Coupled CH₃ and CD₃ tops in dimethylstannane

In dimethylstannane (SMILES [CH3][SnH2][CH3]), top 1 is a CH₃ on Sn and top 2 a CD₃ on Sn. Let φᵢ be top i's angle from the potential's minimum, right-handed about the bond that points out to it. With pᵢ = −i∂/∂φᵢ, yᵢ = 1 − cos 3φᵢ and sᵢ = sin 3φᵢ, the model on the torus is, in cm⁻¹,

H = 5.47p₁² + 2.9p₂² − 0.35p₁p₂ + 108y₁ + 108y₂ + 5y₁y₂ − 2s₁s₂.

The potential was fitted to MP2/def2-TZVP energies of relaxed structures (rms error 1 cm⁻¹), and the kinetic terms come from the moments of inertia; the rounded numbers define H. Each pᵢ is conserved modulo 3. Let E(σ₁,σ₂) be the lowest level with pᵢ ≡ σᵢ, and bound E(0,0), E(1,0), E(0,1), E(1,1) and E(1,−1) well enough to order them. All claims are about this model, not about experiment.

Bounds, including derived ones and the separated tops' levels, are rounded outwards (lower ones down, upper ones up), unless marked ≈. The percentage comes from the printed numbers.

First separate the tops, using −0.35p₁p₂ ≥ −0.175(p₁² + p₂²), 5y₁y₂ ≥ 0 and −2s₁s₂ ≥ −(s₁² + s₂²). Then H ≥ h₁ + h₂, with h₁ = 5.295p₁² + 108y₁ − s₁² and h₂ = 2.725p₂² + 108y₂ − s₂². Plane waves with a bounded tail give their two lowest levels from below: h₁ has 47.121 and 136.077 for σ = 0, and 47.248 and 133.188 for σ = ±1; h₂ has 34.521 and 100.214 for σ = 0, and 34.525 and 100.072 for σ = ±1. The sum of the two tops' lowest levels bounds a sector's lowest level. The smaller sum with one top excited, β, bounds its next level.

sector | separable bound | β
(0,0) | 81.642 | 147.335
(1,0) | 81.769 | 147.462
(0,1) | 81.646 | 147.193
(1,1) | 81.773 | 147.32
(1,−1) | 81.773 | 147.32

Against the upper bound E(0,0) ≤ 84.1828913 found below, this is 2.54 too low (3.0% of E(0,0), in 400 ms), whereas the product state closest to the last Ritz vector below gives E(0,0) ≤ 84.1913, 0.0084 higher. Switching on one coupling at a time (uncertified), −0.35p₁p₂ moves the level by −0.018 and leaves a slack of 1.7; 5y₁y₂ moves the level by 0.21 and leaves a slack of 0.21; −2s₁s₂ moves the level by −0.0021 and leaves a slack of 0.60.

In waves with pᵢ = σᵢ + 3kᵢ, the diagonal is the kinetic energy plus 221, and the elements for a step in (p₁, p₂) are −56.5 for ±(3, 0), −56.5 for ±(0, 3), 1.75 for ±(3, 3) and 0.75 for ±(3, −3). Keep |kᵢ| ≤ M. The Ritz vector's mean and variance, evaluated exactly, go into Temple's inequality with β. In the table it first beats the separable bound at M = 2, where it is 84.732 − 177.62/(147.335 − 84.732) ≈ 81.89 for E(0,0). Differences between sectors are taken before the levels' bounds are rounded.

M | E(0,0) | E(1,0) − E(0,0) | E(0,1) − E(0,0) | E(1,1) − E(1,−1) | time
1 | [51, 97] | [−48, 48] | [−47, 47] | [−53, 53] | 7 ms
2 | [81.8, 84.8] | [−3.2, 3.1] | [−3.3, 3.2] | [−4.2, 4.2] | 20 ms
3 | [84.112, 84.194] | [0.04, 0.23] | [−0.13, 0.10] | [−0.16, 0.16] | 30 ms
4 | [84.18201, 84.18298] | [0.1397, 0.1418] | [0.0031, 0.0064] | [−0.0024, 0.0024] | 50 ms
5 | [84.1828862, 84.1828917] | [0.14082, 0.14084] | [0.005284, 0.005307] | [−2.8×10⁻⁵, 0.6×10⁻⁵] | 70 ms
6 | [84.1828912, 84.1828913] | [0.14083, 0.14084] | [0.0053005, 0.0053006] | [−1.134×10⁻⁵, −1.121×10⁻⁵] | 100 ms
7 | [84.1828912, 84.1828913] | [0.14083, 0.14084] | [0.0053005, 0.0053006] | [−1.1277×10⁻⁵, −1.1276×10⁻⁵] | 100 ms

The sign of E(1,0) − E(0,0) is fixed at M = 3, the sign of E(0,1) − E(0,0) is fixed at M = 4 and the sign of E(1,1) − E(1,−1) is fixed at M = 6. The last row's bounds also put E(1,0) − E(0,1) in [0.13553, 0.13554] and E(1,1) − E(1,0) in [0.0052978, 0.0052979], so the order in dimethylstannane is E(0,0) < E(0,1) < E(1,0) < E(1,1) < E(1,−1). The splitting E(1,0) − E(0,0) is 4.2219 to 4.2223 GHz. For independent tops the splittings would add; here the mean of E(1,±1) departs from that by an amount in [2.92×10⁻⁶, 2.93×10⁻⁶]. Alone, and uncertified, −0.35p₁p₂ would make E(1,1) − E(1,−1) equal to −1.3×10⁻⁵, and −2s₁s₂ to 3.6×10⁻¹¹.

Gaps and ratios use the printed bounds unless stated. Intermediate decimals and uncertified values are each rounded from full precision. The conclusions use the row M = 7.